Coupled CH₃ tops in 2,5-dimethylpyrazine

In 2,5-dimethylpyrazine (SMILES Cc1cnc(C)cn1), top 1 is a CH₃ on C and top 2 a CH₃ on C. Let φᵢ be top i's angle from the potential's minimum, right-handed about the bond that points out to it. With pᵢ = −i∂/∂φᵢ, yᵢ = 1 − cos 3φᵢ and sᵢ = sin 3φᵢ, the model on the torus is, in cm⁻¹,

H = 5.47p₁² + 5.47p₂² − 0.41p₁p₂ + 63y₁ + 63y₂ + 5y₁y₂ + s₁s₂.

The potential was fitted to MP2/def2-TZVP energies of relaxed structures (rms error 7 cm⁻¹), and the kinetic terms come from the moments of inertia; the rounded numbers define H. Each pᵢ is conserved modulo 3. Let E(σ₁,σ₂) be the lowest level with pᵢ ≡ σᵢ, and bound E(0,0), E(1,0), E(1,1) and E(1,−1) well enough to order them. All claims are about this model, not about experiment.

Bounds, including derived ones and the separated tops' levels, are rounded outwards (lower ones down, upper ones up), unless marked ≈. The percentage comes from the printed numbers.

First separate the tops, using −0.41p₁p₂ ≥ −0.205(p₁² + p₂²), 5y₁y₂ ≥ 0 and s₁s₂ ≥ −0.5(s₁² + s₂²). Then H ≥ h₁ + h₂, with h₁ = 5.265p₁² + 63y₁ − 0.5s₁² and h₂ the same for top 2. Plane waves with a bounded tail give their two lowest levels from below: h₁ has 34.781 and 103.239 for σ = 0, and 35.367 and 94.47 for σ = ±1. The sum of the two tops' lowest levels bounds a sector's lowest level. The smaller sum with one top excited, β, bounds its next level.

sector | separable bound | β
(0,0) | 69.562 | 138.02
(1,0) | 70.148 | 129.251
(1,1) | 70.734 | 129.837
(1,−1) | 70.734 | 129.837

Against the upper bound E(0,0) ≤ 71.5822030 found below, this is 2.02 too low (2.8% of E(0,0), in 300 ms), whereas the product state closest to the last Ritz vector below gives E(0,0) ≤ 71.601, 0.019 higher. Switching on one coupling at a time (uncertified), −0.41p₁p₂ moves the level by −0.0085 and leaves a slack of 1.1; 5y₁y₂ moves the level by 0.54 and leaves a slack of 0.54; s₁s₂ moves the level by −0.0010 and leaves a slack of 0.39.

In waves with pᵢ = σᵢ + 3kᵢ, the diagonal is the kinetic energy plus 131, and the elements for a step in (p₁, p₂) are −34 for ±(3, 0), −34 for ±(0, 3), 1 for ±(3, 3) and 1.5 for ±(3, −3). Keep |kᵢ| ≤ M. The Ritz vector's mean and variance, evaluated exactly, go into Temple's inequality with β. In the table it first beats the separable bound at M = 2, where it is 71.6081 − 12.059/(138.02 − 71.6081) ≈ 71.427 for E(0,0). Differences between sectors are taken before the levels' bounds are rounded.

M | E(0,0) | E(1,0) − E(0,0) | E(1,1) − E(1,−1) | time
1 | [65.4, 74.2] | [−11, 11] | [−15, 15] | 4 ms
2 | [71.42, 71.61] | [0.29, 0.83] | [−0.50, 0.50] | 10 ms
3 | [71.58139, 71.58228] | [0.6208, 0.6242] | [−0.0075, −0.0001] | 30 ms
4 | [71.5822016, 71.5822030] | [0.62311, 0.62313] | [−0.003860, −0.003843] | 40 ms
5 | [71.5822029, 71.5822030] | [0.62312, 0.62313] | [−0.0038515, −0.0038514] | 60 ms

The sign of E(1,0) − E(0,0) is fixed at M = 2 and the sign of E(1,1) − E(1,−1) is fixed at M = 3. The last row's bounds also put E(1,1) − E(1,0) in [0.62317, 0.62318], so the order in 2,5-dimethylpyrazine is E(0,0) < E(1,0) < E(1,1) < E(1,−1). The splitting E(1,0) − E(0,0) is 18.680 to 18.681 GHz. For independent tops the splittings would add; here the mean of E(1,±1) departs from that by an amount in [0.00198, 0.00199]. Alone, and uncertified, −0.41p₁p₂ would make E(1,1) − E(1,−1) equal to −0.0047, and s₁s₂ to −1.5×10⁻⁹.

Gaps and ratios use the printed bounds unless stated. Intermediate decimals and uncertified values are each rounded from full precision. The conclusions use the row M = 5.